Weighted clusters for the spin-1/2 Heisenberg model on the triangular kagome lattice, J = (1, 1)

Spins 1/2 sit on the infinite triangular kagome lattice (a kagome lattice with a small triangle set into each triangle). Its 2D cell has nine sites (A1 to A3, B1 to B6), and B5(0,−1) is B5 shifted by (0,−1) cells. Each cell's 18 bonds form two symmetry classes:
class 1, J₁ = 1: A1–B1, A1–B3, A1–B5(0,−1), A1–B6(0,−1), A2–B1, A2–B2, A2–B4, A2–B5, A3–B2, A3–B3, A3–B4(−1,0), A3–B6(−1,0) (making a connected net)
class 2, J₂ = 1: B1–B2, B1–B3, B2–B3, B4–B5, B4–B6, B5–B6 (making triangles)
H = Σ J Sᵢ·Sⱼ counts each bond once, with ħ = 1. Bound the ground-state energy per site, e.

Bounds are rounded outwards (lower ones down, upper ones up), and a tiny safety margin can shift even round values. Unless stated otherwise, gaps and percentages come from the printed numbers.

Let c₁, c₂ be the means of ⟨S·S⟩ over each class. Then e = (4/3)c₁ + (2/3)c₂. Adding angular momenta shows 2c₁ + c₂ ≥ −3/4 on a triangle (A2, B1, B2). Multiplying by 2/3 gives e ≥ −0.5000.

Any state bounds e from above. These repeat a unit along the given cell vectors, perhaps with commuting or disjoint gates on top, so that interval arithmetic can evaluate them on the infinite lattice.
optimized unit | repeated by | e ≤
nine unentangled spins | (1,0) (0,1) | −0.25 + 10⁻⁶
nine spins with 18 commuting gates exp(−iθSᶻSᶻ), one a bond, in local axes | (1,0) (0,1) | −0.3776
one 15-site and one 12-site cluster | (1,0) (1,−3) | −0.4275
one 16-site and one 11-site cluster joined by three 4-site gates | (1,1) (1,−2) | −0.4353

For Anderson's cluster bound, spread one cell's total couplings, 12 for c₁ and 6 for c₂, over the matching terms in a cluster, to make an operator W. Averaged over its symmetry copies, ⟨W⟩ = 9e in the ground state, so e ≥ λ/9 for its lowest eigenvalue λ. The weights can be tuned, and other terms added with weights that cancel over equivalent places, since neither changes that average. These are six of 49 clusters tried with tuned weights, each the best trade-off of bound and simplicity in its size range, except V, picked as a weaker contrast:
I, a triangle: A2, B1, B2
II, B1 with its four neighbours and three further sites: B1, B2, B3, A3, A1, A2, B4(−1,0), B6(−1,0)
III, A1 with its four neighbours and six further sites: A1, B1, B3, B5(0,−1), B6(0,−1), B2, B4(0,−1), A2, A3, A2(0,−1), A3(1,−1)
IV, A1 with its four neighbours and eight further sites: A1, B1, B3, B5(0,−1), B6(0,−1), B2, B4(0,−1), A2(0,−1), A2, A3, A3(1,−1), B2(0,−1), B1(0,−1)
V, a class-2 bond with three of its four neighbours and eight further sites: B1, B2, A2, A1, A3, B6(−1,0), B6(0,−1), B4(−1,0), B5(0,−1), B4, B5, B4(0,−1), B5(−1,0)
VI, A1 with its four neighbours and nine further sites: A1, B1, B3, B5(0,−1), B6(0,−1), B2, B4(0,−1), A2(0,−1), A2, A3, A3(1,−1), B2(0,−1), B1(0,−1), B4(−1,0)

The table has certified lower bounds on e, with the number of free weights in brackets. The gap is from a row's best bound to the best trial state's energy, relative to that energy's magnitude, 0.4353.
cluster | sites | bonds by class | equal weights | tuned weights | added pair terms | added four-site terms | gap | seconds
I | 3 | 2+1 | −0.5001 | none free | none free | not run | 15% | <0.1
II | 8 | 8+4 | −0.5001 | −0.4730 (5) | −0.4681 (7) | −0.4660 (25) | 7.1% | 0.3
III | 11 | 12+6 | −0.4795 | −0.4667 (3) | −0.4606 (5) | −0.4582 (20) | 5.3% | 0.7
IV | 13 | 14+7 | −0.4825 | −0.4632 (19) | −0.4592 (56) | not run | 5.5% | 8
V | 13 | 10+8 | −0.6091 | −0.4973 (8) | −0.4920 (25) | not run | 13% | 2
VI | 14 | 15+7 | −0.5179 | −0.4632 (20) | −0.4592 (67) | not run | 5.5% | 18
On III, tuned weights close 29% of the gap from −0.4795, added pair terms 14% and added four-site terms 5.4%. The 11 sites of III beat the 13 of V by 0.0338.

Number the sites of III from 1 to 11. Each row's terms share its weight evenly.
for | terms | equal weight | mean in a ground state of that W | tuned weight
c₁ | 1–2, 1–3, 1–4, 1–5 | 4 | −0.164 | 7.6
c₁ | 2–8, 3–9, 4–10, 5–11 | 4 | −0.230 | 2.8
c₁ | 6–8, 6–9, 7–10, 7–11 | 4 | −0.311 | 1.6
c₂ | 2–3, 4–5 | 2 | −0.372 | 3.3
c₂ | 2–6, 3–6, 4–7, 5–7 | 4 | −0.188 | 2.7
Equal weights let c₁ be −0.311 on 6–8 but −0.164 on the equivalent 1–2. Tuning gives these two terms the weights 0.40 and 1.9, and both means become −0.229 in a mixture of the tuned W's lowest states. For total Sᶻ = 1/2, 3/2, 5/2, 7/2, 9/2, W's lowest levels are −4.2015, −4.1221, −3.3849, −2.1631, −0.4259, and no other sector goes below the least of them. With these rounded weights, interval Cholesky factorization proves W ≥ −4.2015, so e ≥ −0.4669. The table's −0.4667 comes from a separate certificate, with the weights tuned to seven decimals.

That optimum still tells apart operators that the lattice makes equivalent. Added terms equalize the sets (a) and (b) in turn.
set | added terms | mean just before its turn | weight
(a) | S·S on 1–8, 1–9, 1–10, 1–11 | −0.065 | 0.63
(a) | S·S on 8–9, 10–11 | −0.233 | −0.63
(b) | S·S on 1–6, 1–7 | 0.174 | 0.43
(b) | S·S on 2–9, 3–8, 4–11, 5–10 | 0.160 | −0.43
The five earlier weights are now 6.89, 2.98, 2.13, 2.59, 3.41. With this rounding, W ≥ −4.1457, so e ≥ −0.4607, a gain of 0.0062. With unrounded weights, the two steps bring 94% and 6% of the gain. The table's −0.4606 comes from a separate certificate, with the weights tuned to seven decimals.

The best lower bound is the table's entry for III with added four-site terms, whose certificate isn't printed. So −0.4582 ≤ e ≤ −0.4353, which is 0.1853 to 0.2082 below the unentangled state's −0.25. Diagonalizing 18 sites with periods (1,0) (1,−2) gives an uncertified −0.4506.
uncertified mean | optimum of cluster III | best trial state | difference × coefficient in e
c₁ | −0.2194 | −0.2041 | 0.0204
c₂ | −0.2485 | −0.2448 | 0.0025
The last column adds up to 0.0229, which is cluster III's gap.

Retuning cluster IV, without added terms, at other values of J₂ gives these bounds, beside its uncertified means:
J₂ | e ≥ | c₁ | c₂
0.25 | −0.4490 | −0.36 | 0.22
0.5 | −0.4136 | −0.36 | 0.20
0.75 | −0.4274 | −0.26 | −0.15
1.25 | −0.5044 | −0.22 | −0.25
1.5 | −0.5457 | −0.22 | −0.25
2 | −0.6285 | −0.22 | −0.25
Used as a trial state at another J₂, the original ground state has energy e + ((2/3)c₂)(J₂ − 1), which can't be below that row's bound. Since e ≤ −0.4353, J₂ = 2 gives c₂ ≥ (−0.6285 + 0.4353)/(2/3) ≥ −0.290 and J₂ = 0.5 gives c₂ ≤ (−0.4136 + 0.4353)/(−1/3) ≤ −0.065.